A particle in a wavy disc with the harmonics 2 and 6

A hard wall follows (ρ cos t, ρ sin t), with ρ = 1 + 0.15 cos 2t + 0.02 cos 6t. Bound the lowest eigenvalue λ of the continuum −∇² inside.

Bounds, including those on the sums u and v, are rounded outwards (lower ones down, upper ones up). Percentages come from the printed bounds.

The area is 1.01145π, so Faber–Krahn gives λ ≥ 5.717. In polar coordinates, these two sums solve −∇²ψ = k²ψ exactly, for k = 2.41 and 2.48:

u = J₀(2.41r) + 0.44 J₂(2.41r) cos 2θ − 0.39 J₄(2.41r) cos 4θ + 6.7 J₆(2.41r) cos 6θ
v = J₀(2.48r) + 0.46 J₂(2.48r) cos 2θ − 0.45 J₄(2.48r) cos 4θ + 5.7 J₆(2.48r) cos 6θ

Along the part of the wall that symmetry doesn't repeat, with each term rounded to three decimals and left out if that gives zero:

t | r | u on the wall | v on the wall
0° | 1.170 | −0.193 + 0.211 − 0.043 + 0.055 = 0.030 | −0.225 + 0.222 − 0.054 + 0.054 = −0.003
7.5° | 1.159 | −0.182 + 0.203 − 0.036 + 0.037 = 0.022 | −0.215 + 0.214 − 0.045 + 0.037 = −0.009
15° | 1.130 | −0.153 + 0.180 − 0.019 = 0.008 | −0.186 + 0.190 − 0.024 = −0.020
22.5° | 1.092 | −0.112 + 0.144 − 0.027 = 0.005 | −0.146 + 0.153 − 0.026 = −0.019
30° | 1.055 | −0.069 + 0.099 + 0.015 − 0.031 = 0.014 | −0.104 + 0.106 + 0.019 − 0.031 = −0.010
37.5° | 1.025 | −0.033 + 0.050 + 0.024 − 0.019 = 0.022 | −0.069 + 0.054 + 0.030 − 0.019 = −0.004
45° | 1.000 | −0.003 + 0.025 = 0.022 | −0.038 + 0.032 = −0.006
52.5° | 0.975 | 0.029 − 0.048 + 0.020 + 0.014 = 0.015 | −0.007 − 0.052 + 0.026 + 0.014 = −0.019
60° | 0.945 | 0.068 − 0.090 + 0.010 + 0.017 = 0.005 | 0.032 − 0.097 + 0.013 + 0.017 = −0.035
67.5° | 0.908 | 0.117 − 0.122 + 0.010 = 0.005 | 0.082 − 0.132 + 0.009 = −0.041
75° | 0.870 | 0.168 − 0.143 − 0.008 = 0.017 | 0.134 − 0.154 − 0.010 = −0.030
82.5° | 0.841 | 0.208 − 0.152 − 0.012 − 0.006 = 0.038 | 0.175 − 0.165 − 0.015 − 0.006 = −0.011
90° | 0.830 | 0.224 − 0.155 − 0.013 − 0.008 = 0.048 | 0.190 − 0.168 − 0.017 − 0.008 = −0.003

A fine grid with a bound on the second derivative proves u ≥ 0.0026 and v ≤ −0.0018 on the whole wall. As v(0) = 1, a nodal domain of v lies inside, so λ ≤ 2.48² = 6.1504. If u were negative somewhere inside, that nodal domain would have the level 2.41², and so by Faber–Krahn an area of at least 0.9957π. For r ≤ 0.15, |Jₘ(x)| ≤ (x/2)ᵐ/m! gives u ≥ J₀(0.3615) − 0.008 > 0. The remaining area 0.98895π is too small. So u is positive, and by Barta λ ≥ 2.41² = 5.8081. Linear programs for the coefficients, which must leave a margin for the gaps in the grid, give:

highest order | lower | upper | gap/upper | time
0 | 4.22 | 8.40 | 50% | 0.2 s
2 | 5.68 | 6.30 | 9.8% | 0.2 s
4 | 5.68 | 6.28 | 9.6% | 0.3 s
8 | 5.92 | 6.05 | 2.1% | 0.5 s
14 | 5.967 | 5.998 | 0.52% | 0.6 s
22 | 5.9789 | 5.9862 | 0.12% | 0.9 s
34 | 5.9799 | 5.9853 | 0.090% | 1.5 s

The best lower bound, 5.9799, beats Faber–Krahn by 4.6%.